Is there a complete gap above band 8 of a body-centred cubic lattice with space group Ia3̄d?

An atom in the infinite continuum has H = −∇² + V with

V = −6 (sin 2x cos y sin z + cyclic) + [cos(2x + 2y) + cos(2x − 2y) + cyclic].

Lengths are in units of a/2π and energies of (2πħ/a)²/2m, for a cube of side a. Reciprocal vectors G = (h, j, l) have integer entries with h + j + l even, and |G|² = h² + j² + l². Bound Δ = min E₉(k) − max E₈(k), over the whole Brillouin zone of the primitive cell. “+ cyclic” adds the two images, under x → y → z → x, of all the terms before it in its sum.

Bounds are rounded outwards (lower ones down, upper ones up), and squared distances are rounded up. Percentages and bounds on Δ come from the printed numbers, unless marked “before rounding” or “by slope”.

Term by term V ≥ −(6×3 + 1×6) = −24, and subdividing the cell proves V ≥ v = −9.01. Treated as separate oscillators (uncertified), the wells give Δ ≈ 3.7.

well at (in units of π) | per primitive cell | V | curvatures κ | quanta √(2κ) | lowest level
(1/4, 1/4, 1/4) | 8 | −9.00 | 7.00, 7.00, 40.0 | 3.74, 3.74, 8.94 | −0.79

Symmetry and time reversal leave 1/48 of the zone, a tetrahedron with corners Γ = (0, 0, 0), N = (1/2, 1/2, 0), P = (1/2, 1/2, 1/2) and H = (1, 0, 0), where |k|² ≤ 1. Plane waves up to a cutoff give upper bounds. On the rest H(k) ≥ d(G) = (|G| − |k|max)² − 9.01. If every d exceeds 0.7, subtracting Σ V|G⟩⟨G|V/(d − 0.7) over them (Schur) gives a lower matrix, whose levels below 0.7 are lower bounds at every k. Where a coarse search puts the edges, the two matrices give:

G² up to | waves | least d | E₈ at H | E₉ at Γ
4 | 19 | (√6 − 1.00)² − 9.01 ≈ −6.9 | ≤ 2.674, no lower bound | ≤ 3.001, no lower bound
10 | 79 | (√12 − 1.00)² − 9.01 ≈ −2.9 | ≤ 0.524, no lower bound | ≤ 0.726, no lower bound
16 | 141 | (√18 − 1.00)² − 9.01 ≈ 1.5 | [−4.538, 0.087] | [−4.132, 0.535]
26 | 321 | (√30 − 1.00)² − 9.01 ≈ 11.0 | [−0.322, −0.226] | [0.374, 0.418]
34 | 429 | (√36 − 1.00)² − 9.01 ≈ 16.0 | [−0.282, −0.258] | [0.3992, 0.4038]

With 429 waves, the symmetry points and corners show that Δ ≤ 0.404 + 0.282 = 0.686:

k | levels for V = 0 | lower bands, roughly | E₈ | E₉
Γ | 0, 2 (×12) | −2.67, −2.45, −1.55, −1.55, −1.55, −1.50, −1.50 | [−1.521, −1.503] | [0.399, 0.404]
N | 1/2 (×2), 3/2 (×4), 5/2 (×4) | −2.42, −2.41, −2.11, −2.11, −1.53, −1.53, −0.96 | [−0.980, −0.963] | [0.532, 0.549]
P | 3/4 (×4), 11/4 (×12) | −2.30, −2.30, −2.30, −2.29, −1.23, −1.23, −1.23 | [−1.238, −1.222] | [0.580, 0.599]
H | 1 (×6), 3 (×8) | −2.13, −2.13, −2.12, −2.12, −2.12, −2.12, −0.26 | [−0.282, −0.258] | [0.566, 0.588]

In between, use that H(k) − |k|² is affine in k. Cut the domain into eight cells and freeze the eight lowest states of each centre. Their top Ritz value is at least E₈ and convex in k, so the corners prove E₈ ≤ −0.194:

corners (worst 6 cells) | top Ritz value there
(7/8, 0, 0), (7/8, 1/8, 0), (7/8, 1/8, 1/8), H | −0.296, −0.356, −0.374, −0.194
(3/4, 0, 0), (7/8, 1/8, 0), (7/8, 1/8, 1/8), (7/8, 0, 0) | −0.428, −0.353, −0.366, −0.301
(3/4, 0, 0), (3/4, 1/4, 0), (3/4, 1/4, 1/4), (7/8, 1/8, 1/8) | −0.355, −0.560, −0.641, −0.391
(3/4, 0, 0), (3/4, 1/4, 0), (7/8, 1/8, 1/8), (7/8, 1/8, 0) | −0.396, −0.572, −0.370, −0.365
(1/2, 0, 0), (3/4, 1/4, 0), (3/4, 1/4, 1/4), (3/4, 0, 0) | −0.721, −0.539, −0.555, −0.414
(1/2, 0, 0), N, P, (3/4, 1/4, 1/4) | −0.534, −0.837, −0.982, −0.639

For E₉, cut the domain afresh, and in each cell add to the lower matrix a large multiple of the projector on the centre's eight lowest states. That has rank eight, so the least eigenvalue μ is still at most E₉. For any point c, μ − |k − c|² is concave in k, so its least value at the corners bounds the whole cell. With rounded entries this gives E₉ ≥ 0.267:

corners (worst 6 cells) | μ there | c | squared distance to c | least difference
Γ, (1/4, 1/4, 0), (1/4, 1/4, 1/4), (1/2, 0, 0) | 0.287, 0.426, 0.432, 0.398 | (0.14, 0, 0) | 0.020, 0.075, 0.138, 0.130 | 0.267
(1/2, 0, 0), N, (1/2, 1/4, 1/4), (3/4, 1/4, 1/4) | 0.282, 0.450, 0.480, 0.420 | (0.51, 0.08, 0.01) | 0.007, 0.177, 0.087, 0.145 | 0.273
(1/2, 0, 0), N, (3/4, 1/4, 1/4), (3/4, 1/4, 0) | 0.292, 0.488, 0.403, 0.520 | (0.55, 0.05, 0.05) | 0.008, 0.208, 0.120, 0.083 | 0.280
(1/4, 1/4, 1/4), N, (1/2, 1/4, 1/4), (1/2, 0, 0) | 0.458, 0.419, 0.487, 0.314 | (0.5, 0.15, 0) | 0.135, 0.123, 0.073, 0.023 | 0.291
(1/2, 0, 0), (3/4, 1/4, 0), (3/4, 1/4, 1/4), H | 0.347, 0.507, 0.436, 0.368 | (0.73, 0, 0) | 0.053, 0.063, 0.126, 0.073 | 0.294
(1/4, 1/4, 0), N, (1/4, 1/4, 1/4), (1/2, 0, 0) | 0.426, 0.426, 0.439, 0.340 | (0.49, 0.16, 0.01) | 0.066, 0.116, 0.124, 0.026 | 0.310

Conversely, E₈ ≥ −0.282 at H and E₉ ≤ 0.4038 at Γ, so Δ ≤ 0.6858. The slack is the distance to that, as a share of its size. Now bisect the worst cell repeatedly, each half keeping its parent's bound if that is better. Here the corner values and distances aren't rounded. For comparison, the last column uses only that √(E + 9.01) has slope at most 1 in k, with at least as many cells.

cells | max E₈ ≤ | min E₉ ≥ | Δ ≥ | slack | time | Δ ≥, by slope
1 + 1 | 0.221 | −0.157 | −0.378 | 155% | 0.2 s | −5.389
8 + 8 | −0.194 | 0.268 | 0.462 | 33% | 1.5 s | −2.362
40 + 40 | −0.258 | 0.385 | 0.643 | 6.2% | 6.9 s | −0.961

So 0.643 ≤ Δ ≤ 0.6858, and the gap is complete. Before rounding, the cutoff's uncertainty in the two levels behind the upper bound makes up 67% of this interval. Discarding the cells whose bounds rule them out puts the maximum within 0.13 of H, up to symmetry. The oscillator estimate is about 5.4 to 5.8 times the gap.

The same proof at other depths gives:

V scaled by | max E₈ | min E₉ | Δ
0.25 | [2.784, 2.785] | [2.047, 2.048] | [−0.738, −0.736]
0.5 | [2.295, 2.306] | [1.872, 1.875] | [−0.434, −0.420]
0.75 | [1.086, 1.096] | [1.297, 1.302] | [0.201, 0.216]
1 | [−0.282, −0.258] | [0.385, 0.4038] | [0.643, 0.6858]

The gap opens between 0.5 and 0.75 times this depth.